Quantum bond vibrations in a C₃₀H₁₈ skeleton with seven six-membered rings

In a Su–Schrieffer–Heeger model without Coulomb terms, 30 π electrons in all, each of spin ½, move on 30 carbon atoms, bonded along 1–2–3–4–5–6–7–8–9–10–1, 3–8, 4–30–29–28–27–5, 6–14–15–16–17–18–19–20–21–22–17, 7–11–12–13–14, 11–26–25–24–23–12, 13–18. The one-electron matrix h has −t on each of the 36 bonds, and each t is the coordinate of its own untruncated oscillator, with the potential (t − 1)²/κ and the quantum ω. In units of an unstrained bond's hopping, κ = 0.8 and ω = 0.1. Enclose the ground energy E, counted from the free oscillators' zero-point energy.

Bounds are rounded outwards (lower ones down, upper ones up), and both terms of a bond's energy are rounded so as to lower it. The tables' gaps come from the printed numbers.

At t = 1, det(x + h) = (x − 1)³(x + 1)³(x² − 2)(x²² − 31x²⁰ + 412x¹⁸ − 3081x¹⁶ + 14301x¹⁴ − 42866x¹² + 83666x¹⁰ − 104707x⁸ + 80744x⁶ − 35767x⁴ + 8121x² − 722). The occupied Hückel levels are −2.640, −2.360, −2.127, −1.972, −1.782, −1.551, −1.414, −1.312, −1.251, −1.000, −1.000, −1.000, −0.762, −0.580, −0.513, which give −42.528. A Lewis structure that doubles 1–10, 2–3, 4–30, 5–27, 6–7, 8–9, 11–26, 12–23, 13–14, 15–16, 17–22, 18–19, 20–21, 24–25, 28–29, at t = 1.8, gives E ≤ −15·2.8 = −42.

At any geometry the electrons' energy is at least −tr|X|, with X = h − μ, and tr|X| ≤ tr(A + XA⁻¹X)/2 for every matrix A > 0. That is quadratic in the t's, so H lies above a set of softened harmonic oscillators. For μ = 0 and a diagonal A, each atom adds −A/2. A bond gains −ct², with c the mean of 1/A on its two atoms, and its ground energy is −c/(1 − κc) + (ω/2)(√(1 − κc) − 1).
A = 2.4, as in McClelland's bound, gives E ≥ −30·1.2 − 36(0.625 + 0.0092) = −58.8312. Better, take A = 2.2 on the 18 atoms with two bonds and 2.6 on the twelve atoms with three bonds:
13 bonds of type 2–2: c = 5/11, 1 − κc = 7/11, energy −0.7143 − 0.0102
ten bonds of type 2–3: c = 60/143, 1 − κc = 95/143, energy −0.6316 − 0.0093
13 bonds of type 3–3: c = 5/13, 1 − κc = 9/13, energy −0.5556 − 0.0084
So E ≥ −(18·2.2 + 12·2.6)/2 − 13·0.7245 − 10·0.6409 − 13·0.564 = −58.5595.

From above, relaxing the bonds to t = 1 + κp, with p the bond order, moves the levels to −3.78, −3.44, −3.15, −2.95, −2.66, −2.30, −2.10, −1.94, −1.81, −1.53, −1.51, −1.47, −1.18, −0.94, −0.82, at an elastic cost of 10.326. From the unrounded levels, that determinant gives E ≤ −52.818, and mixing in states with one phonon and one electron–hole pair gives E ≤ −52.939 (70 ms). The unrounded levels' HOMO–LUMO gap goes from 1.025 to 1.650. The tables give upper minus lower bound relative to the upper bound's gain over Hückel, here 10.411. The choice A = |X|, with μ at the Fermi level, makes the inequality exact at one geometry. At the relaxed one its diagonal is 2.03, 1.99, 2.27, 2.27, 2.28, 2.21, 2.20, 2.28, 1.98, 2.03, 2.28, 2.28, 2.20, 2.26, 1.99, 1.97, 2.30, 2.28, 1.98, 2.03, 2.03, 1.97, 1.98, 2.03, 2.03, 1.98, 1.98, 2.03, 2.03, 1.99. The first two rows are worked above, and each later bound is a separate certificate with a full matrix A.
A | E ≥ | gap
a number | −58.8312 | 57%
by number of bonds | −58.5595 | 54%
|X| with every t ≈ 1.47 | −53.467 | 5.1%
|X| at the relaxed geometry | −53.301 | 3.5%
optimized (50 ms) | −53.296 | 3.4%

At the relaxed geometry the comparison potential touches the true one and is convex, so for classical nuclei that geometry is the global minimum (to 10⁻⁶ in energy). The optimized A leaves frequencies of 0.65 to 0.83 times ω. Against the determinant it loses 0.478, 0.95% of that in the potential's minimum and 99.05% in zero-point energy, while the phonon admixture gains 0.121. Uncertified:
bonds | Hückel p | relaxed t | mean t in the lower bound
1–2, 29–30 | 0.69 | 1.57 | 1.56
1–10, 28–29 | 0.63 | 1.49 | 1.49
2–3, 4–30 | 0.60 | 1.48 | 1.47
3–4 | 0.44 | 1.32 | 1.33
3–8, 4–5 | 0.55 | 1.46 | 1.46
5–6, 7–8 | 0.46 | 1.34 | 1.34
5–27, 8–9 | 0.59 | 1.47 | 1.47
6–7 | 0.62 | 1.54 | 1.52
6–14, 7–11, 12–13 | 0.47 | 1.36 | 1.36
9–10, 27–28 | 0.70 | 1.57 | 1.56
11–12 | 0.54 | 1.46 | 1.45
11–26, 12–23 | 0.59 | 1.46 | 1.46
13–14 | 0.58 | 1.50 | 1.49
13–18 | 0.49 | 1.38 | 1.38
14–15 | 0.54 | 1.40 | 1.40
15–16 | 0.75 | 1.63 | 1.62
16–17 | 0.52 | 1.39 | 1.39
17–18 | 0.53 | 1.45 | 1.44
17–22 | 0.57 | 1.45 | 1.44
18–19 | 0.58 | 1.45 | 1.45
19–20, 21–22 | 0.71 | 1.59 | 1.58
20–21 | 0.61 | 1.47 | 1.47
23–24, 25–26 | 0.70 | 1.58 | 1.57
24–25 | 0.62 | 1.48 | 1.48

one change | range of relaxed t | E ≥, relaxed A | E ≥, optimized A | E ≤ | gap
ω = 0.03 | as above | −52.963 | −52.963 | −52.856 | 1.0%
ω = 0.3 | as above | −54.266 | −54.226 | −53.143 | 10%
ω = 0.5 | as above | −55.231 | −55.126 | −53.315 | 17%
ω = 1 | as above | −57.643 | −57.271 | −53.653 | 33%
κ = 0.1 | 1.04 to 1.08 | −43.886 | −43.886 | −43.832 | 4.1%
κ = 0.2 | 1.09 to 1.15 | −45.240 | −45.239 | −45.134 | 4.0%
κ = 0.3 | 1.13 to 1.23 | −46.590 | −46.588 | −46.436 | 3.9%
κ = 1.2 | 1.47 to 1.97 | −58.647 | −58.639 | −58.146 | 3.2%
κ = 1.5 | 1.56 to 2.23 | −62.652 | −62.642 | −62.059 | 3.0%